Stark shift of phthalonitrile at 10 kV/cm

Treat phthalonitrile (SMILES N#Cc1ccccc1C#N) as a rigid rotor with principal axes a, b and c, ignoring nuclear spin. Its calculated dipole (B3LYP/def2-SVPD) is 7.31 D along the a axis. With no angular momentum about the field, a state is a function of the field's direction n = (x, y, z) in the frame (a, b, c). In GHz, with its rounded rotational constants, a coupling of 0.5034 per D·kV/cm and L = −i n×∇ on the unit sphere,

H = 1.96 L_x² + 1.34 L_y² + 0.797 L_z² − 36.8x.

Bound its lowest eigenvalue E, and how well 10 kV/cm orients the dipole. All claims are about this model, not about experiment.

Bounds, including derived ones and any figure marked "at least", are rounded outwards (lower ones down, upper ones up). Gaps and percentages come from the printed bounds.

The field term alone gives E ≥ −36.8. To use the kinetic energy, take Barta's bound E ≥ min Hψ/ψ with ψ = exp(k·n). The linear part of this local energy is (2.137k_x − 36.8)x, when k_y = k_z = 0, and the rest is −1.96(n×k)_x² − 1.34(n×k)_y² − 0.797(n×k)_z². Cancelling the linear part, with k ≈ (17.2, 0, 0), proves E ≥ −398, worse than before. The better choice k = (3.5, 0, 0) has

Hψ/ψ ≈ −29.3205x − 9.7633y² − 16.415z².

Add 16.416(x² + y² + z² − 1), which is zero, and complete the squares:

16.42(x − 0.893)² + 6.653y² + 0.001z² − 29.5083.

Done in exact fractions, this gives E ≥ −29.509.

From above, k = (4.2, 0, 0) has |⟨n⟩| = coth 2|k| − 1/(2|k|) = 0.8809525, with |k| = 4.200000, and energy (0.8809525/4.200000)(1.0685·4.2² − 36.8·4.2). Hence E ≤ −28.465.

For a convergent ladder, keep the spherical harmonics up to J, and within the rest replace the field term by its minimum, −36.8. That lowers H and leaves only shell J + 1 coupled; higher shells lie above 0.797(J + 2)(J + 3) − 36.8. At J = 0 the coupled levels solve E = −36.8²/[3(−34.66 − E)], the rest of shell 1 lies at −34.04 and −33.50, and the bound is the least of all these.

J | lower | Ritz (upper) | gap/|E| | time
0 | −45 | 0 | 158% | 3 ms
1 | −42 | −20 | 77% | 3 ms
2 | −37 | −26 | 39% | 5 ms
3 | −31.1 | −27.9 | 11% | 8 ms
4 | −28.72 | −28.43 | 1.0% | 6 ms
5 | −28.524 | −28.504 | 0.070% | 7 ms
6 | −28.5132 | −28.5120 | 0.0042% | 10 ms
7 | −28.512672 | −28.512624 | 0.00017% | 10 ms
8 | −28.512654 | −28.512652 | 7.0×10⁻⁶% | 20 ms

So the exponentials miss E by 3.5% from below and 0.17% from above, and the ladder passes them at J = 4 and J = 5. Second-order perturbation theory, −(36.8²/2.137)/3 = −211, is too low by at least 180. Harmonic libration about the field, with quanta 7.659 and 9.931, gives half their sum less 36.8, or −28.01, too high by at least 0.50.

E is concave in the field, and its slope against the relative field is −36.8⟨cos⟩, for the angle between dipole and field. At 9.9 and 10.1 kV/cm it is at least −28.18884 and −28.8367, against at most −28.51265 midway. So (−28.18884 + 28.51265)/0.01 ≤ 36.8⟨cos⟩ ≤ (−28.51265 + 28.8367)/0.01, and for phthalonitrile ⟨cos⟩ lies in [0.87991, 0.88058]. The next eigenvalue of this H, 2.137 above E without a field, lies in [−19.82785, −19.82780] by the last row's matrices, which is 8.68480 to 8.68486 above it.

Gaps and ratios use the printed bounds unless stated. Intermediate decimals and uncertified values are each rounded from full precision. The comparisons with E use the table's best bounds, which are tighter than the worked exponentials'.